Bounds on ground-state correlations in the spinless t–V model on a chain with triangles, 7-rings and four sites per cell at n = 1/4

Spinless fermions move on an infinite one-dimensional lattice with sites A, B, C and D in each cell. Each cell's bonds, with the far end's cell offset in brackets, are of four types:
  α: B–C, C–D
  β: B–D
  γ: A–B(1), D–A(1)
  δ: B–D(1)
Coordination numbers are 2 for A and C, and 4 for B and D.

  H = Σ_bonds [−t T_ij + V n_i n_j],

with T_ij = c†_i c_j + h.c. and n_i = c†_i c_i. Here t = 1 and V = 1.5. There are n = 1/4 fermions per site, or 1 per cell, and e is the ground-state energy per site. What can be proved about ⟨n(B0) n(C0)⟩ and ⟨n(A0)⟩ and about other local means, in any ground state averaged over the translations and point symmetries of H? Sites are named by position, so B1 is site B of cell 1.

Bounds and proved ranges are rounded outwards (lower ends down, upper ends up). Percentages and ratios come from the printed numbers.

The state's expectation values (moments) have the given density, and obey four more kinds of constraint. Minimizing and maximizing a mean over all symmetric moments that do so is a semidefinite program, whose dual certifies the range.

Positivity: ⟨O†O⟩ ≥ 0 for every O on one bond, and for all linear combinations of the following. Operators are taken from windows: those of radius 0 to 3, counted in bonds, around the site B0 hold 1, 5, 11 and 21 sites. The largest supplies c_i. That of radius 2 supplies n_i; c†_i c_j; c_i c_j; ñ_i c_j. Here a pair i, j is a bond; ñ_i = n_i − ½. Adjoints are included. These involve 528 moments and give e ≥ −0.5823.

Energy: a ground state lies below every trial state. Uncorrelated sites, filled at random, have energy 9/64. A Hartree–Fock state with about equal densities on equivalent sites gives e ≤ −0.5632. Matrix-product states of bond dimension 16 and 40 give e ≤ −0.5696 and −0.5702. So the moments' energy is held below −0.5702.

Stationarity: ⟨[H, O]⟩ = 0 for every number-conserving O. A search among O of low degree gave 20 independent equations with no new moments, raising the bound to −0.5815. Examples follow.
O = c†_i c_j − h.c., with i = B2, j = A1, gives after merging equivalent terms
  −2⟨n(A1)⟩ + 2⟨n(B2)⟩ − ⟨T(A1,C2)⟩ − ⟨T(A1,D2)⟩ + ⟨T(D0,B2)⟩ − ⟨T(A1,D3)⟩ + 1.5⟨n(C2) T(A1,B2)⟩ + 1.5⟨n(D2) T(A1,B2)⟩ − 1.5⟨n(D0) T(A1,B2)⟩ + 1.5⟨n(D3) T(A1,B2)⟩ = 0.
From the best trial state's unrounded means these terms are about −0.259, 0.616, −0.233, −0.198, 0.091, −0.096, 0.016, 0.055, −0.095 and 0.103, which cancel to three decimals. Without stationarity, the moments found at the lowest and highest ⟨n(B0) n(C0)⟩ make it −0.07 and 0.06.
O = c†_i c_j − h.c., with i = C1, j = B1, gives after merging equivalent terms
  −2⟨n(B1)⟩ + 2⟨n(C1)⟩ + ⟨T(B1,C1)⟩ − ⟨T(B1,D1)⟩ + ⟨T(C1,D2)⟩ + ⟨T(A0,C1)⟩ − 1.5⟨n(D2) T(B1,C1)⟩ − 1.5⟨n(A0) T(B1,C1)⟩ = 0.
From the best trial state's unrounded means these terms are about −0.62, 0.51, 0.53, −0.52, 0.11, 0.23, −0.20 and −0.04, which cancel to two decimals. Without stationarity, the moments found at the lowest and highest ⟨n(B0) n(C0)⟩ make it −0.05 and 0.07.

Stability: the state is a ground state of H − μN for some chemical potential μ, so ⟨O†[H − μN, O]⟩ ≥ 0. This is imposed for linear combinations of one-site operators from the window of radius 2. Since μ is unknown, they have to conserve N. For Hermitian O it is the sum rule ⟨[O, [H, O]]⟩ ≥ 0:
  O = n(B1) gives ⟨T(B1,C1)⟩ + ⟨T(B1,D1)⟩ + ⟨T(B1,D2)⟩ + ⟨T(A0,B1)⟩ ≥ 0.

The table has the proved ranges as constraints are added, and then as some are weakened again.
constraints | ⟨n(B0) n(C0)⟩ | ⟨n(A0)⟩ | seconds
single bonds and energy | 0.0000 to 0.1279 | 0.000 to 0.629 | <0.1
positivity and energy | 0.0000 to 0.0172 | 0.066 to 0.272 | 1
+ stationarity | 0.0000 to 0.0144 | 0.097 to 0.217 | 1
+ stability | 0.0000 to 0.0144 | 0.097 to 0.217 | 1
all four, with the mean-field ceiling −0.5632 | 0.0000 to 0.0193 | 0.085 to 0.239 | 1
no energy ceiling | 0.0000 to 0.3167 | 0.000 to 0.736 | 0.8
no energy ceiling and no stability | 0.0000 to 0.3222 | 0.000 to 0.737 | 0.8
For ⟨n(B0) n(C0)⟩, stationarity narrows the range by 16%. With no ceiling it is 22 times as wide. For ⟨n(A0)⟩, stationarity narrows the range by 42%. With no ceiling it is 6.1 times as wide.

With all constraints, the proved ranges are these, beside uncertified values.
mean | bonds apart | proved range | best trial state | mean field
⟨n(A0)⟩ | 0 | 0.097 to 0.217 | 0.129 | 0.122
⟨n(B0)⟩ | 0 | 0.292 to 0.327 | 0.308 | 0.306
⟨n(C0)⟩ | 0 | 0.181 to 0.283 | 0.255 | 0.267
⟨T(B0,C0)⟩ | 1 | 0.430 to 0.561 | 0.532 | 0.547
⟨T(B0,D0)⟩ | 1 | 0.411 to 0.559 | 0.522 | 0.533
⟨T(D0,A1)⟩ | 1 | 0.249 to 0.399 | 0.295 | 0.289
⟨T(B0,D1)⟩ | 1 | 0.193 to 0.366 | 0.274 | 0.266
⟨T(C0,A1)⟩ | 2 | 0.170 to 0.273 | 0.233 | 0.236
⟨T(B0,C1)⟩ | 2 | 0.041 to 0.164 | 0.109 | 0.107
⟨T(B0,A1)⟩ | 2 | 0.111 to 0.231 | 0.198 | 0.201
⟨n(B0) n(C0)⟩ | 1 | 0.0000 to 0.0144 | 0.0051 | 0.0067
⟨n(D0) n(A1)⟩ | 1 | 0.000 to 0.022 | 0.012 | 0.017
⟨n(B0) n(D1)⟩ | 1 | 0.021 to 0.081 | 0.058 | 0.076
⟨n(B0) n(D0)⟩ | 1 | 0.002 to 0.043 | 0.020 | 0.022
⟨n(B0) n(B1)⟩ | 2 | 0.049 to 0.170 | 0.103 | 0.093
⟨n(B0) n(C1)⟩ | 2 | 0.024 to 0.128 | 0.081 | 0.079

The ranges prove, for instance, ⟨n(B0)⟩ > ⟨n(A0)⟩, ⟨n(B0)⟩ > ⟨n(C0)⟩, ⟨T(B0,C0)⟩ > ⟨T(D0,A1)⟩ and ⟨T(B0,C0)⟩ > ⟨T(B0,D1)⟩. They exclude none of the mean-field values. The energy itself is known to 1.6% of the 0.7108 gained over the uncorrelated sites: −0.5815 ≤ e ≤ −0.5702.